Enclosing the natural occupation numbers of quintet VH

VH has a bond of 1.69 Å, with z pointing from V to H. Ĥ is the Coulomb Hamiltonian of 6 electrons (18 more are frozen) in 7 orbitals: 6σ² 1δ¹ 7σ¹ 3π² of Hartree–Fock (ROHF) in def2-TZVP, and the 2 virtual combinations closest to the MINAO space. Its rounded integrals define a finite-basis problem, not the continuum one. Energies are in mEh, with totals counted from E(ROHF) = −943.431 Eh. The spin-averaged Fock levels are 6σ −377 (74% on H), 1δ −89/224, 7σ −88 (90% on V), 3π −79 (100% on V) and 8σ 280 (87% on V). Percentages are uncertified weights of orbitals on atoms and, below, of vectors in excitations i → a of the ROHF determinant (only the largest are listed).

ψ is the lowest of 35 ⁵A₂ states (in C₂v), and n₁ ≥ … ≥ n₇ are the eigenvalues of its spin-summed one-electron density matrix. Given sharp floors L under its energy and β under the next level, bound them from the energies E and occupations of trial states φ: Ritz vectors in the Hartree–Fock determinant's Krylov spaces. Bounds are rounded outwards. Widths are taken from the printed bounds; other table entries, intermediate steps and diagnostics use unrounded values.

As an exception, sums of occupations come from their rounded bounds. The margin (±) from Weyl's inequality is rounded up.

The second ⁵A₂ level (86% 3π² → 1δ 8σ), rounded down, is β = 62. A verified Cholesky factorization of Ĥ − β plus a rank-one term proves that only ψ lies below it (this step needs the whole matrix, and is not timed below). A converged Temple bound gives L ≈ −3.39249. By Eckart, the angle between φ and ψ has sin²θ ≤ (E − L)/(β − L). Half of any orbital's occupation is a probability, sin²α, and no measurement separates two states by more than their angle, so α moves by at most θ. By min–max this holds for each n_k.

Krylov 4 lies 0.013616 above L, so θ ≤ arcsin √(0.013616/65.392) ≈ 0.01444. Its n₆ = 0.00790 has α = 0.0629, so ψ's lies between 2 sin²(0.0629 − θ) and 2 sin²(0.0629 + θ), in [0.0046, 0.0120]. Its n₁ = 1.99170 has α = 1.5063, so ψ's lies between 2 sin²(1.5063 − θ) and 2 sin²(1.5063 + θ), in [1.9875, 1.9950]. Weyl's inequality with the trace distance gives only n₆ = 0.0079 ± 0.0289, which does not even prove it positive. The last column divides by the uncertified true n₆ = 0.00800.
φ | dimension | ms to find φ | E − L | θ ≤ | true θ (uncertified) | n₁ of φ | of ψ | n₆ of φ | of ψ | width/n₆
ROHF | 1 | <0.1 | 3.39 | 0.230 | 0.083 | 2 | [1.896, 2] | 0 | [0, 0.104] | 13
Krylov 2 | 2 | 0.4 | 0.776 | 0.110 | 0.051 | 1.9952 | [1.950, 2] | 0.0048 | [0, 0.050] | 6.2
Krylov 4 | 4 | 0.6 | 0.0136 | 0.0145 | 0.0083 | 1.9917 | [1.9875, 1.9950] | 0.0079 | [0.0046, 0.0120] | 0.93
Krylov 6 | 6 | 0.8 | 0.00213 | 0.00571 | 0.0025 | 1.9916 | [1.9900, 1.9931] | 0.0080 | [0.0066, 0.0096] | 0.38

With Krylov 6's θ ≤ 0.00571:
occupation | φ's natural orbital | in φ | α | in ψ
n₁ | 100% 6σ | 1.9916 | 1.5060 | [1.9900, 1.9931]
n₂ | 100% 7σ | 1.0002 | 0.7855 | [0.988, 1.012]
n₃, n₄ | 100% 3π | 1.0000 | 0.7854 | [0.988, 1.012]
n₅ | 100% 1δ | 1.0000 | 0.7854 | [0.988, 1.012]
n₆ | 100% 8σ | 0.0080 | 0.0633 | [0.0066, 0.0096]
n₇ | 100% 1δ | 0.0002 | 0.0089 | [0.00002, 0.00043]

The weak occupations, from n₆ on, add up to [0.0066, 0.0101], while 6 less the others gives [0.000, 0.058]. Between 0.02 and 1.98, a common rule for choosing active orbitals, lie n₂ to n₅, and provably no others. Lowering L by 0.1 would widen n₆ to [0.001, 0.022], by 1 to [0, 0.069] and by 10 to [0, 0.357].

Varying V–H, with new orbitals, Krylov 6 gives:
V–H | E − L | β − L | θ ≤ | n₁ of φ | of ψ | n₆ of φ | of ψ
1.50 Å | 0.00128 | 92 | 0.00374 | 1.9868 (6σ) | [1.9856, 1.9881] | 0.0131 (8σ) | [0.0118, 0.0143]
1.69 Å | 0.00213 | 65 | 0.00571 | 1.9916 (6σ) | [1.9900, 1.9931] | 0.0080 (8σ) | [0.0066, 0.0096]
1.90 Å | 0.00236 | 48 | 0.00700 | 1.9943 (6σ) | [1.9927, 1.9958] | 0.0051 (8σ) | [0.0038, 0.0067]
2.00 Å | 0.00229 | 43 | 0.00732 | 1.9951 (6σ) | [1.9935, 1.9965] | 0.0043 (8σ) | [0.0030, 0.0058]